The hyperfine ground state of a colour centre with 20 nuclei

A spin 1, S₁, has H = Σ A S₁·I (model values, MHz) with 1 × ¹⁴N (I = 1, A = 60), 3 × ¹³C (I = 1/2, A = 40), 3 × ¹³C (I = 1/2, A = 24), 2 × ¹³C (I = 1/2, A = 8), 2 × ¹³C (I = 1/2, A = 6), 1 × ¹³C (I = 1/2, A = 2), 2 × ¹³C (I = 1/2, A = −10) and 6 × ¹³C (I = 1/2, A = −12). Bound the lowest energy E₀.

Bounds are rounded outwards (lower ones down, upper ones up), term by term in the sums for δ. Errors come from the printed bounds.

E₀ is at least the sum of the minima of H's parts, and for spins a ≤ b a dot product lies between −a(b+1) and ab. Nucleus by nucleus, E₀ ≥ −60×1×(1 + 1) − 3×40×(1/2)×(1 + 1) − 3×24×(1/2)×(1 + 1) − 2×8×(1/2)×(1 + 1) − 2×6×(1/2)×(1 + 1) − 2×(1/2)×(1 + 1) − 2×10×1×(1/2) − 6×12×1×(1/2) = −388.

Call the groups' total spins S₂ to S₉. A star of bonds has no sign problem, so by Perron–Frobenius the ground state has each at its largest size, K = 1 for S₂, 3×1/2 = 3/2 for S₃, 3×1/2 = 3/2 for S₄, 2×1/2 = 1 for S₅, 2×1/2 = 1 for S₆, 1/2 for S₇, 2×1/2 = 1 for S₈ and 6×1/2 = 3 for S₉. Lieb–Mattis gives its total spin, S = |1 + 3/2 + 3/2 + 1 + 1 + 1/2 − 1 − 3 − 1| = 3/2. The collinear state gives E₀ ≤ −1×(60×1 + 40×3/2 + 24×3/2 + 8×1 + 6×1 + 2×1/2 + 10×1 + 12×3) = −217, and group by group E₀ ≥ −60×1×(1 + 1) − 40×1×(3/2 + 1) − 24×1×(3/2 + 1) − 8×1×(1 + 1) − 6×1×(1 + 1) − 2×(1/2)×(1 + 1) − 10×1×1 − 12×1×3 = −356.

Slice the couplings into nested layers, each with one coupling to a sum of spins S(…):
  20 S₁·S₂ ≥ −20×1×(1 + 1) = −40
  16 S₁·S(2,3) ≥ −16×1×(5/2 + 1) = −56
  16 S₁·S(2,3,4) ≥ −16×1×(4 + 1) = −80
  2 S₁·S(2,3,4,5) ≥ −2×1×(5 + 1) = −12
  4 S₁·S(2…6) ≥ −4×1×(6 + 1) = −28
  2 S₁·S(2…7) ≥ −2×1×(13/2 + 1) = −15
  −10 S₁·S₈ ≥ −10×1×1 = −10
  −12 S₁·S₉ ≥ −12×1×3 = −36
So E₀ ≥ −277.

The negative couplings give at least −46, and the positive ones can be treated better. Split S₁ into 2 spins 1/2, and minimize each alone. For spin 1/2 and A > 0 the ground state has every group up and the central spin down, mixed with single flip-flops. Its energy is −ΣAK/2 − δ, where the secular equation reads δ = Σ A²K/(2ΣAK + 2δ − A). Here 2ΣAK = 342 and A²K = 60²×1 = 3600, 40²×3/2 = 2400, 24²×3/2 = 864, 8²×1 = 64, 6²×1 = 36, 2²×1/2 = 2. The right side falls with δ, so upper and lower bounds alternate, starting from half the largest A:
  δ ≤ 30 gives δ ≥ 3600/342 + 2400/362 + 864/378 + 64/394 + 36/396 + 2/400 ≥ 10.52 + 6.62 + 2.28 + 0.16 + 0.09 + 0.005 = 19.675
  δ ≥ 19.675 gives δ ≤ 3600/321.35 + 2400/341.35 + 864/357.35 + 64/373.35 + 36/375.35 + 2/379.35 ≤ 11.21 + 7.04 + 2.42 + 0.18 + 0.1 + 0.006 = 20.956
  δ ≤ 20.956 gives δ ≥ 3600/323.912 + 2400/343.912 + 864/359.912 + 64/375.912 + 36/377.912 + 2/381.912 ≥ 11.114 + 6.978 + 2.4 + 0.17 + 0.095 + 0.005 = 20.762
  δ ≥ 20.762 gives δ ≤ 3600/323.524 + 2400/343.524 + 864/359.524 + 64/375.524 + 36/377.524 + 2/381.524 ≤ 11.128 + 6.987 + 2.404 + 0.171 + 0.096 + 0.006 = 20.792
So E₀ ≥ −46 − 2×(342/4 + 20.792) = −258.584.

From above, couple spins of sizes a and b to c (a ⊗ b → c), step by step. In a coupled state Sᵢ acts as gᵢS(X) (projection theorem), with g = 1 at first. Joining X to Y adds the energy G times the product S(X)·S(Y), where G = Σ A gᵢgⱼ over the bonds between them:
  Align S(2,3,4) to 4: g = 1/4 for spin 1 and 3/8 for spin 3/2.
  Align S(5,6) to 2: g = 1/2.
  Align S(8,9) to 4: g = 1/4 for spin 1 and 3/4 for spin 3.
  S₁ with S(2,3,4), 1 ⊗ 4 → 3: product (12 − 2 − 20)/2 = −5, G = 60×(1/4) + 40×(3/8) + 24×(3/8) = 39, energy −195; g scales by (2 − 5)/12 = −1/4 and 5/4.
  S(1,2,3,4) with S(5,6), 3 ⊗ 2 → 5: product (30 − 12 − 6)/2 = 6, G = 8×(−1/4)×(1/2) + 6×(−1/4)×(1/2) = −1.75, energy −10.5; g scales by (12 + 6)/30 = 3/5 and 2/5.
  S(1…6) with S(8,9), 5 ⊗ 4 → 1: product (2 − 30 − 20)/2 = −24, G = −10×(−3/20)×(1/4) − 12×(−3/20)×(3/4) = 1.725, energy −41.4; g scales by (30 − 24)/2 = 3 and −2.
  S(1…6,8,9) with S₇, 1 ⊗ 1/2 → 3/2: product (3.75 − 2 − 0.75)/2 = 0.5, G = 2×(−9/20) = −0.9, energy −0.45.
So E₀ ≤ −195 − 10.5 − 41.4 − 0.45 = −247.35, with S = 3/2.

Diagonalizing 5975 states certifies −254.63 ≤ E₀ ≤ −254.62 MHz. Measured from the upper end, and relative to the 37.62 that it gains below the collinear state, the errors are 355% for nuclei, 269% for groups, 59% for layers, 11% for δ and 19% for the coupled state. At total Sᶻ = 3/2, ⟨Sᶻ⟩ ≈ −0.502 for S₁, 0.548 for S₂, 0.869 for S₃, 0.917 for S₄, 0.710 for S₅, 0.751 for S₆, 0.458 for S₇, −0.566 for S₈ and −1.685 for S₉.